Weighted cluster bounds for the Kondo lattice model on the zigzag ladder at n = 1

Spin-½ electrons move on an infinite one-dimensional lattice. Each site i also has a localized spin ½, labelled i′. The bonds are of two types:
  α (first neighbours): j–(j+1), with t = 1
  β (second neighbours): j–(j+2), with t = −0.5
Each site has four bonds.

  H = −Σ_bonds t T_ij + Σ_sites J_K S_i·S_i′,

with T_ij = Σ_σ (c†_iσ c_jσ + h.c.), n_i = n_i↑ + n_i↓ and S_i the spin at i. Here J_K = 6. There is n = 1 electron per site, and e is the ground-state energy per site. How well do clusters of 2 to 5 sites, and stars, bound e from below?

Bounds are rounded outwards (lower ones down, upper ones up), and levels are rounded down unless marked “about”. Unless stated otherwise, gaps and percentages come from the printed numbers.

Single bonds. Sharing each site's terms equally among its bonds writes H as a sum of two-site operators h.
  α, 1 per cell: h = −T_12 + 1.5(S_1·S_1′ + S_2·S_2′). With N = 0 to 4 electrons the lowest levels are 0, −0.375 − 0.25√37 ≥ −1.8957, −2.7711, −0.375 − 0.25√37 ≥ −1.8957 and 0.
  β, 1 per cell: h = 0.5 T_12 + 1.5(S_1·S_1′ + S_2·S_2′). The levels are 0, −0.375 − 0.25√19 ≥ −1.4648, −2.3676, −0.375 − 0.25√19 ≥ −1.4648 and 0.
The minima add, so e ≥ −2.7711 − 2.3676 = −5.1387.

Stars. Give each site its own terms and half of each of its bonds. Its neighbours then enter through a single orbital 2, with hopping ½√(Σt²).
  Σt² = 2 × 1² + 2 × 0.5², so h = −√0.625 T_12 + 6 S_1·S_1′, with lowest levels 0, −2.25 − 0.25√91 ≥ −4.6349, −4.6441, −2.25 − 0.25√91 ≥ −4.6349 and 0 for N = 0 to 4.
So e ≥ −4.6441.

Upper bounds come from trial states. Uncorrelated sites, filled at random so as to minimize just the on-site terms, have energy −4.5. A Fermi sea among frozen local spins (hardly any net spin) gives e ≤ −2.03137. Matrix-product states of bond dimension 16 and 40 give e ≤ −4.63936 and −4.63958. A gap is the distance from a lower bound to −4.63958, relative to the energy −4.5 + 4.63958 = 0.13958 gained over the uncorrelated sites.

Anderson's clusters. Averaging a ground state over the lattice's symmetries keeps its energy and gives equivalent terms equal means. So if a cluster operator h has the same total coefficient, for each type of term, as one cell of H − μ Σ n_i, then e − μ = ⟨h⟩, which is at least the lowest level λ of h over all sectors of particle number and Sᶻ. Each bound has its own best μ, and a cluster's means refer to a mixture of the lowest states of h with the right density. The table gives the lower bound on e when each total is shared equally, and when the shares are optimized.
row | sites | shape | bonds | largest sector | equal weights | optimized | gap | seconds
(a) | 0 1 2 | triangle | 2α 1β | 56 | −4.75542 | −4.75542 | 83% | <0.1
(b) | 0 1 2 3 | two triangles | 3α 2β | 346 | −4.70586 | −4.66881 | 21% | 0.2
(c) | 0 1 2 3 4 | three triangles | 4α 3β | 2252 | −4.68672 | −4.64104 | 1.0% | 3
Optimized, (b) with 4 sites beats every equal-weight row.

Number the sites as listed, from 1. Row (b) has bonds α 12 23 34, β 13 24. Its optimized weights, at μ = 0.09, round to
  h = −0.5(T_12 + T_34)/2 − 0.5 T_23 + 0.5(T_13 + T_24)/2 + 0.02(S_1·S_1′ + S_4·S_4′)/2 + 5.98(S_2·S_2′ + S_3·S_3′)/2 − 0.09(n_2 + n_3)/2.
With 0, 1, 2, … electrons the lowest levels are about 0.00, −2.61, −4.736, −4.751, −4.759, −4.752, −4.744, −2.76, −0.18. The proved minimum gives e ≥ −4.75881 + 0.09 = −4.66881.

Row (c) has bonds α 12 23 34 45, β 13 24 35. In its certificate, at μ = 0.164, h is the sum over rows of the coefficient times the average of the operators.
operators | equal share | mean at equal shares (uncertified) | optimized coefficient, rounded
T_ij on α bonds, total −1:
  T_12, T_45 | 1/2 | 0.29 | −0.013
  T_23, T_34 | 1/2 | 0.28 | −0.987
T_ij on β bonds, total 0.5:
  T_13, T_35 | 2/3 | −0.18 | 0.492
  T_24 | 1/3 | −0.18 | 0.008
S_i·S_i′, total 6:
  S_1·S_1′, S_5·S_5′ | 2/5 | −0.73 | 0.008
  S_2·S_2′, S_4·S_4′ | 2/5 | −0.71 | 0.112
  S_3·S_3′ | 1/5 | −0.71 | 5.88
n_i, total −0.164:
  n_1, n_5 | 2/5 | 1.00 | 0.002
  n_2, n_4 | 2/5 | 1.00 | 0.01
  n_3 | 1/5 | 1.00 | −0.176
The levels are about 0.00, −4.71, −4.759, −4.799, −4.803, −4.805, −4.802, −4.798, −4.756, −4.70, −0.33. The proved minimum gives e ≥ −4.80504 + 0.164 = −4.64104.

Reweighting (c) gains 0.04568, or 97% of its gap at equal weights. By the unrounded bounds of separate runs, reweighting only S_i·S_i′ gives 29% of that gain, only T_ij gives under 1% and only n_i gives under 1%. Reweighting all but S_i·S_i′ gives under 1%, all but T_ij gives 29% and all but n_i gives 99%.

Result: −4.64104 ≤ e ≤ −4.63958, a gap of 1.0%. The lower bound comes from row (c), as worked above.